Two electrons in an oblate quantum dot

Two electrons in a trap with frequencies 1, 1 and 2 have the relative Hamiltonian H = p² + ¼[x² + y² + 4z²] + λ/r on ℝ³, in oscillator units, with λ = 6. E₁ ≤ E₂ ≤ … are its singlet levels that are even in z, with angular momentum 2 about that axis.

Bounds, including ρ, are rounded outwards (lower ones down, upper ones up). Gaps come from the printed numbers.

At λ = 0, the levels 2(i + ½) + (j + 1), with i even and j = 2, 4, …, begin with 4 at (0, 2), 6 at (0, 4), 8 at (0, 6), 8 at (2, 2), 10 at (0, 8), 10 at (2, 4) and 12 at (0, 10). The tangent 6/r ≥ 9/2.96 − 3r²/2.96³ takes 0.4627 off each squared trap frequency, leaving modes 1.8808 and 0.7330. So E₁ ≥ 6.179 from 3.0405 + 0.5 × 1.8808 + 3 × 0.7330 and E₂ ≥ 7.645 from 3.0405 + 0.5 × 1.8808 + 5 × 0.7330.

Trial functions are rᵏ Y(l, m = 2) exp(−0.35r²), with θ the angle from the z axis and |l| ≤ k ≤ D. H sends rᵏ to [l(l + 1) − k(k + 1)]rᵏ⁻² + λrᵏ⁻¹ + (1.4k + 2.1)rᵏ + (−0.24 + 0.75 cos²θ)rᵏ⁺², and between l = 2, 4 and 6, cos²θ has diagonal 1/7, 31/77, 5/11 and couplings √(4/147) and √(224/4719).

Levels rise with λ, and if Eₙ₊₁ ≥ ρ, a state with mean η < ρ and variance σ² proves Eₙ ≥ η − σ²/(ρ − η). So start from E₇ ≥ 12, and raise λ while the Ritz value of E₆ (D = 28) stays under that.
λ | Ritz values just below η | η − σ²/(ρ − η) | from here on
5.6 | 8.11, 9.94, 10.05, 11.78 | 11.9408 − (3.5×10⁻⁹)/(12 − 11.9408) | E₆ ≥ 11.94
6 | 6.41, 8.25, 10.07, 10.19 | 11.8992 − (6.0×10⁻¹⁰)/(11.94 − 11.8992) | E₅ ≥ 11.899
6 | 6.41, 8.25, 10.07 | 10.1876 − (3.9×10⁻¹¹)/(11.899 − 10.1876) | E₄ ≥ 10.187

At λ = 6, take ρ = 10.187. On the lowest three Ritz vectors, each negative eigenvalue μ of H − ρ against (H − ρ)² gives one of Lehmann's lower bounds ρ + 1/μ, from E₃ down. E₁'s gap is relative to its Coulomb shift 2.41.
D | functions | E₃ | E₂ | E₁ | σ² for E₁ | gap | time
4 | 4 | [6.89, 10.84] | [5.79, 9.21] | ≤ 6.518 | 0.45 | – | 6 ms
6 | 9 | [7.93, 10.27] | [6.39, 8.43] | ≤ 6.421 | 0.076 | – | 5 ms
8 | 16 | [8.21, 10.13] | [6.40, 8.28] | [6.01, 6.42] | 0.0081 | 17% | 10 ms
12 | 36 | [9.86, 10.08] | [8.2491, 8.2507] | [6.409943, 6.409955] | 4.4×10⁻⁵ | 0.00050% | 20 ms
16 | 64 | [10.0670, 10.0694] | [8.2504275, 8.2504359] | [6.409952110, 6.409952150] | 1.5×10⁻⁷ | 1.7×10⁻⁶% | 40 ms
For E₁ alone, ρ = 7.645 would have served too. E₁'s trial state has weights 0.9058, 0.0865, 0.0071, 0.0005 in l = 2, 4, 6, 8, and under 0.0001 in each other l.